9 repelling beads joined by 13 springs

Classical beads a to i move in three dimensions. Each of the springs ab, ac, ai, bc, bh, bi, cd, de, dg, ef, eg, eh, fg has the energy r²/2, and each of the 36 pairs of beads adds 1/r², r being their distance. Springs can cross. Enclose the lowest energy E₀.

Bounds are rounded outwards (lower ones down, upper ones up), the best c down, and energies in other dimensions up. Gaps come from the printed bounds.

For any w > 0, 1/r² ≥ m(w) − wr²/2 with m = √(2w), and equality at w = 2/r⁴. Giving each pair a weight w leaves Σ m(w) plus a quadratic form in the positions, with the matrix Ω = L − L(w), where L is the springs' graph Laplacian and L(w) that of the weights. So Ω ⪰ 0 proves E₀ ≥ Σ m(w).

Equal weights. The degrees are 3, 4, 3, 3, 4, 2, 3, 2, 2, and det(λ − L) = λ(λ − 2)(λ − 4)(λ² − 7λ + 9)(λ⁴ − 13λ³ + 57λ² − 92λ + 34). Its lowest nonzero root, 0.51575, must cover the eigenvalue 9w of L(w), so w = 0.0573 (rounded down) and E₀ ≥ 12.18.

Paths. There are 13, 13, 7, 3 pairs at graph distances D = 1, 2, 3, 4. Try w = c/D⁴. By Cauchy–Schwarz a pair's r² is at most D times the sum of r² along a shortest path, so it loads each spring there by c/D³, shared equally among such paths. The loads, divided by c, are
cd: 1 + 4/8 + 4/27 + (4/3)/64 = 1.669
bh eh: 1 + 4/8 + 3/27 + (5/3)/64 = 1.6372
bc de: 1 + (5/2)/8 + 1/27 + (1/3)/64 = 1.3547
ac dg: 1 + (3/2)/8 + 2/27 + 1/64 = 1.2772
bi ef: 1 + (3/2)/8 + (3/2)/27 + (5/3)/64 = 1.2691
ab eg: 1 + 1/8 + (1/2)/27 + (1/3)/64 = 1.1487
ai fg: 1 + (1/2)/8 + (1/2)/27 + (1/3)/64 = 1.0862
Loads up to 1 keep Ω ⪰ 0, so c ≈ 0.5992. The unrounded c gives m ≈ 1.0947, 0.2737, 0.1216, 0.0684 and E₀ ≥ 18.84. Testing Ω directly allows c = 0.7049, for 20.44.

Free weights. E is convex in the Gram matrix of the beads, so its minimum in 8 dimensions is easy to find, and its unrounded distances give the best w, here rounded down.
pairs | D | r | w | m
ab eg | 1 | 1.211 | 0.929 | 1.36308
ac dg | 1 | 1.270 | 0.768 | 1.23935
ai fg | 1 | 1.211 | 0.93 | 1.36382
bc de | 1 | 1.314 | 0.671 | 1.15845
bh eh | 1 | 1.403 | 0.516 | 1.01587
bi ef | 1 | 1.285 | 0.733 | 1.21078
cd | 1 | 1.409 | 0.508 | 1.00797
ad cg | 2 | 2.667 | 0.0395 | 0.28107
ah gh | 2 | 2.558 | 0.0466 | 0.30529
bd ce | 2 | 2.275 | 0.0746 | 0.38626
be | 2 | 2.449 | 0.0556 | 0.33347
ch dh | 2 | 2.019 | 0.12 | 0.48990
ci df | 2 | 2.230 | 0.0808 | 0.40200
fh hi | 2 | 2.570 | 0.0458 | 0.30265
ae bg | 3 | 3.321 | 0.0164 | 0.18111
ag | 3 | 3.904 | 0.00861 | 0.13122
bf ei | 3 | 3.731 | 0.0103 | 0.14353
cf di | 3 | 3.468 | 0.0138 | 0.16613
af gi | 4 | 4.585 | 0.00452 | 0.09508
fi | 4 | 5.009 | 0.00317 | 0.07962
Ω has the diagonal 0.257, 0.994, 0.724, 0.724, 0.994, 0.179, 0.257, 0.543, 0.179, and exact elimination finds only the positive pivots 0.257, 0.975, 0.357, 0.212, 0.760, 0.08, 0.001, 0.002. So E₀ ≥ 21.7610. Weights of 14 digits (<0.01 s) give 21.769282, and with the best of 150 descents in 3D,
21.769282 ≤ E₀ ≤ 21.769283.

Relative to the upper bound, the gap is 44% with equal weights, 13% with paths, 6.1% with the best c and under 0.0001% with free weights. The relaxed optimum spans 2 dimensions (numerically), with Σx² = 24.2, 3.96 along its principal axes. In a ground state the form ½ Σ Ω_ij x_i·x_j of the 14-digit weights can't exceed their gap, 1×10⁻⁶. Past its lowest 3, the eigenvalues of that Ω exceed 0.17, so the squared distances from a plane sum to at most 2×10⁻⁵. In 1D the best found is 28.973.